Sturmian bounds for H₅⁴⁺ as a piece of the simple cubic lattice

Nuclei 1–5, each of charge 1, are fixed at (0,0,0), (0,0,1), (0,1,1), (1,1,1) and (2,1,1), in units of 2. An electron in ℝ³, at distances r₁, …, r₅ from them, has H = −½Δ − 1/r₁ − … − 1/r₅ in atomic units. We enclose its ground energy E.

Bounds are rounded outwards (lower ones down, upper ones up), and the ratios Mv/v up for E's lower bound and down for its upper one. Gaps and percentages of −E come from the printed bounds.

The point group is C₁, and no two sites are equivalent. The table gives the distances Rᵢⱼ, the potential of the other charges Zⱼ, and ⟨H⟩ (rounded up) in each nucleus's own 1s orbital. Distances, overlaps and matrices are shown rounded, but used unrounded.
site | to 1 | to 2 | to 3 | to 4 | to 5 | Σ Zⱼ/Rᵢⱼ | 1s energy
1 | 0 | 2 | 2.83 | 3.46 | 4.90 | 1.35 | −1.81
2 | 2 | 0 | 2 | 2.83 | 4.47 | 1.58 | −2.01
3 | 2.83 | 2 | 0 | 2 | 4 | 1.60 | −2.04
4 | 3.46 | 2.83 | 2 | 0 | 2 | 1.64 | −2.08
5 | 4.90 | 4.47 | 4 | 2 | 0 | 1.18 | −1.64
Site 4 gives E ≤ −2.08, and merging all 5 units of charge gives E ≥ −12.5.

In the inner product of −½Δ + k²/2, k/rᵢ = Σₙ Pᵢₙ/n, where Pᵢₙ projects on the n² Sturmians of shell n about site i (hydrogen orbitals, all with exponent k). So H ≥ −k²/2 exactly when K = Σ ZᵢPᵢₙ/n is at most k (Birman–Schwinger). Past shell N, replacing 1/n by 1/(N+1) raises K and gives a lower bound on E, while replacing it by 0 gives an upper bound. As Σₙ Pᵢₙ = 1, either leaves a finite matrix.

For N = 1, K ≤ 2.5 + ½Σ ZᵢPᵢ₁, and that sum's nonzero eigenvalues are those of Mᵢⱼ = S(Rᵢⱼ)Zⱼ, with the overlap S(R) = (1+kR)e^(−kR). For a positive v, the top one lies between the least and greatest (Mv)ᵢ/vᵢ (Collatz–Wielandt). At k = 3.05, S(2) = 0.016, S(2.83) = 0.0017 and the rest are under 0.0005. Here are M and a v:
M | 1 | 2 | 3 | 4 | 5 | v | Mv/v
1 | 1 | 0.016 | 0.002 | <0.001 | <0.001 | 1 | 1.018
2 | 0.016 | 1 | 0.016 | 0.002 | <0.001 | 1 | 1.034
3 | 0.002 | 0.016 | 1 | 0.016 | <0.001 | 1 | 1.034
4 | <0.001 | 0.002 | 0.016 | 1 | 0.016 | 1 | 1.034
5 | <0.001 | <0.001 | <0.001 | 0.016 | 1 | 1 | 1.017
So K ≤ 2.5 + 1.034/2 ≤ 3.05, and E ≥ −4.65125.
For the upper bound, K ≥ Σ ZᵢPᵢ₁. At k = 1.45, S(2) = 0.215, S(2.83) = 0.084, S(3.46) = 0.040, S(4) = 0.021, S(4.47) = 0.011 and S(4.90) = 0.0067. Here are M and a v:
M | 1 | 2 | 3 | 4 | 5 | v | Mv/v
1 | 1 | 0.215 | 0.084 | 0.040 | 0.007 | 7 | 1.500
2 | 0.215 | 1 | 0.215 | 0.084 | 0.011 | 10 | 1.476
3 | 0.084 | 0.215 | 1 | 0.215 | 0.021 | 11 | 1.453
4 | 0.040 | 0.084 | 0.215 | 1 | 0.215 | 10 | 1.455
5 | 0.007 | 0.011 | 0.021 | 0.215 | 1 | 5 | 1.506
So K reaches 1.453 ≥ 1.45, and E ≤ −1.05125.

More shells, with k tuned, give these bounds in interval arithmetic.
N | functions | tail 5/(N+1) | lower | upper | gap/(−E) | time
1 | 5 | 5/2 | −4.55 | −1.06 | 151% | 40 ms
2 | 25 | 5/3 | −2.93 | −1.53 | 60% | 30 ms
3 | 70 | 5/4 | −2.51 | −1.92 | 25% | 40 ms
4 | 150 | 1 | −2.39 | −2.14 | 11% | 60 ms
6 | 455 | 5/7 | −2.340 | −2.287 | 2.3% | 0.3 s
8 | 1020 | 5/9 | −2.331 | −2.310 | 0.91% | 1.5 s
10 | 1925 | 5/11 | −2.327 | −2.316 | 0.47% | 5.4 s
From N = 6 to 10 the gap falls like N^−3.1. The upper bound passes site 4's −2.08 by N = 4. An uncertified Ritz calculation in 251 Gaussians gives −2.323.

A cut only misprices the weight beyond it. Here, uncertified, are the N = 10 trial state's weights ⟨Pᵢₙ⟩ in percent, the Gaussians' ⟨1/rᵢ⟩ = −∂E/∂Zᵢ, and the same derivative of the N = 2 lower bound.
site | n=1 | 2 | 3 | 4 | 5 | 6 | 7 | n>7 | ⟨1/rᵢ⟩ | at N=2
1 | 6.2 | 15.3 | 29.0 | 28.0 | 12.4 | 3.8 | 1.8 | 3.5 | 0.462 | 0.875
2 | 22.7 | 29.2 | 26.6 | 13.2 | 4.3 | 1.6 | 0.7 | 1.7 | 0.690 | 1.15
3 | 29.8 | 34.2 | 23.9 | 7.5 | 2.3 | 0.9 | 0.3 | 1.1 | 0.779 | 1.20
4 | 22.7 | 25.0 | 27.0 | 17.0 | 4.5 | 1.3 | 0.7 | 1.8 | 0.671 | 1.03
5 | 1.2 | 4.4 | 13.1 | 22.9 | 24.8 | 18.1 | 7.7 | 7.8 | 0.313 | 0.749
So ⟨−½Δ⟩ ≈ −2.323 + 0.462 + 0.690 + 0.779 + 0.671 + 0.313 ≈ 0.59. Cutting only some sites from 6 shells to 2 drops the lower bound from −2.340 to −2.530 for {5} (8.2% of −E), −2.447 for {1} (4.6%), −2.399 for {4} (2.5%), −2.393 for {2} (2.3%) and −2.370 for {3} (1.3%).

Taking one nucleus away, with the others fixed, releases its repulsion less the rise in E:
removed | N | new E | repulsion lost | net energy released
1 | 10 | [−1.9402, −1.9322] | [1.346, 1.347] | [0.951, 0.972]
2 | 10 | [−1.8306, −1.8214] | [1.577, 1.578] | [1.071, 1.093]
3 | 8 | [−1.745, −1.725] | [1.603, 1.604] | [1.001, 1.033]
4 | 8 | [−1.848, −1.827] | [1.642, 1.643] | [1.142, 1.175]
5 | 11 | [−2.0432, −2.0385] | [1.177, 1.178] | [0.888, 0.906]
Losing nucleus 4 provably releases most among these.